Diamagnetism and the Landau bound combined

(a) A particle in the plane has H = Π² + V, where Π = p − A and ħ = 2m = 1. The field curl A is B = 3r² + 6, and V = r⁴/2. Enclose its lowest energy E₀ over all angular momenta.
(b) As in (a), with V = 2r⁴.
(c) As in (a), with V = 4r⁴.

Bounds are rounded outwards (lower ones down, upper ones up). Gaps and percentages come from the rounded numbers as printed.

(a) As [Π₁, Π₂] = iB, Π² − B is a square. By the diamagnetic inequality also Π² ≥ div W − W² for any radial field W, with div W = W′ + W/r. Mixing them in shares θ and 1 − θ gives H ≥ U = V + θB + (1 − θ)(div W − W²).

θ = 1 has U = r⁴/2 + 3r² + 6, and so E₀ ≥ 6.

θ = 0 with W = r has
  U = r⁴/2 + (2 − r²) = r⁴/2 − r² + 2
  U − 3/2 = r⁴/2 − r² + 1/2 = (1/2)(r² − 1)² ≥ 0
so E₀ ≥ 3/2 = 1.5.

θ = 9/10 with W = 11r/2 has
  U = r⁴/2 + (9/10)(3r² + 6) + (1/10)(11 − 121r²/4) = r⁴/2 − 13r²/40 + 13/2
  U − 58/9 = r⁴/2 − 13r²/40 + 1/18 = (1/2)(r² − 1/3)² + r²/120 ≥ 0
so E₀ ≥ 58/9 > 6.44.

Upper bound. Take A azimuthal, of size 3r³/4 + 3r. Radial states see the potential 9r⁶/16 + 5r⁴ + 9r². The state ψ = e^(−ar²/2) has ⟨rⁿ⁺²⟩/⟨rⁿ⟩ = (n + 2)/(2a), and kinetic energy a. So ⟨H⟩ = a + 27/(8a³) + 10/a² + 9/a, which has a minimum near a = 3.86, and a = 4 gives E₀ ≤ 4 + 27/512 + 5/8 + 9/4 = 3547/512 < 6.93.

So 6.44 ≤ E₀ ≤ 6.93, a gap of 7.2% of ⟨Π²⟩ (6.84). Numerically (uncertified) E₀ ≈ 6.903. On the same scale the lower bounds 6.00, 1.50 and 6.44 miss it by 13%, 79% and 6.8%, and the upper by 0.39%.

(b) θ = 1 has U = 2r⁴ + 3r² + 6, and so E₀ ≥ 6.

θ = 0 with W = r²/2 + 3r/2 has
  U = 2r⁴ + (−r⁴/4 − 3r³/2 − 9r²/4 + 3r/2 + 3) = 7r⁴/4 − 3r³/2 − 9r²/4 + 3r/2 + 3
  U − 9/4 = 7r⁴/4 − 3r³/2 − 9r²/4 + 3r/2 + 3/4 = r(r − 7/6)²(7r/4 + 31/12) + (67/48)(r − 13/18)² + 341/15552 ≥ 0
so E₀ ≥ 9/4 = 2.25.

θ = 9/10 with W = 6r has
  U = 2r⁴ + (9/10)(3r² + 6) + (1/10)(12 − 36r²) = 2r⁴ − 9r²/10 + 33/5
  U − 519/80 = 2r⁴ − 9r²/10 + 9/80 = 2(r² − 9/40)² + 9/800 ≥ 0
so E₀ ≥ 519/80 > 6.487.

Upper bound. Take A azimuthal, of size 3r³/4 + 3r. Radial states see the potential 9r⁶/16 + 13r⁴/2 + 9r². The state ψ = e^(−ar²/2) has ⟨rⁿ⁺²⟩/⟨rⁿ⟩ = (n + 2)/(2a), and kinetic energy a. So ⟨H⟩ = a + 27/(8a³) + 13/a² + 9/a, which has a minimum near a = 4.01, and a = 4 gives E₀ ≤ 4 + 27/512 + 13/16 + 9/4 = 3643/512 < 7.116.

So 6.487 ≤ E₀ ≤ 7.116, a gap of 9.2% of ⟨Π²⟩ (6.85). Numerically (uncertified) E₀ ≈ 7.0920. On the same scale the lower bounds 6.000, 2.250 and 6.487 miss it by 16%, 71% and 8.8%, and the upper by 0.35%.

(c) θ = 1 has U = 4r⁴ + 3r² + 6, and so E₀ ≥ 6.

θ = 0 with W = r²/2 + 2r has
  U = 4r⁴ + (−r⁴/4 − 2r³ − 4r² + 3r/2 + 4) = 15r⁴/4 − 2r³ − 4r² + 3r/2 + 4
  U − 3 = 15r⁴/4 − 2r³ − 4r² + 3r/2 + 1 = r(r − 9/10)²(15r/4 + 19/4) + (121/80)(r − 4/5)² + 29r/400 + 4/125 ≥ 0
so E₀ ≥ 3.

θ = 9/10 with W = r² + 6r has
  U = 4r⁴ + (9/10)(3r² + 6) + (1/10)(−r⁴ − 12r³ − 36r² + 3r + 12) = 39r⁴/10 − 6r³/5 − 9r²/10 + 3r/10 + 33/5
  U − 329/50 = 39r⁴/10 − 6r³/5 − 9r²/10 + 3r/10 + 1/50 = (r − 2/5)²(39r²/10 + 48r/25 + 3/250) + 3r/1250 + 113/6250 ≥ 0
so E₀ ≥ 329/50 = 6.58.

Upper bound. Take A azimuthal, of size 3r³/4 + 3r. Radial states see the potential 9r⁶/16 + 17r⁴/2 + 9r². The state ψ = e^(−ar²/2) has ⟨rⁿ⁺²⟩/⟨rⁿ⟩ = (n + 2)/(2a), and kinetic energy a. So ⟨H⟩ = a + 27/(8a³) + 17/a² + 9/a, which has a minimum near a = 4.20, and a = 4 gives E₀ ≤ 4 + 27/512 + 17/16 + 9/4 = 3771/512 < 7.366.

So 6.580 ≤ E₀ ≤ 7.366, a gap of 11% of ⟨Π²⟩ (6.88). Numerically (uncertified) E₀ ≈ 7.3235. On the same scale the lower bounds 6.000, 3.000 and 6.580 miss it by 19%, 63% and 11%, and the upper by 0.62%.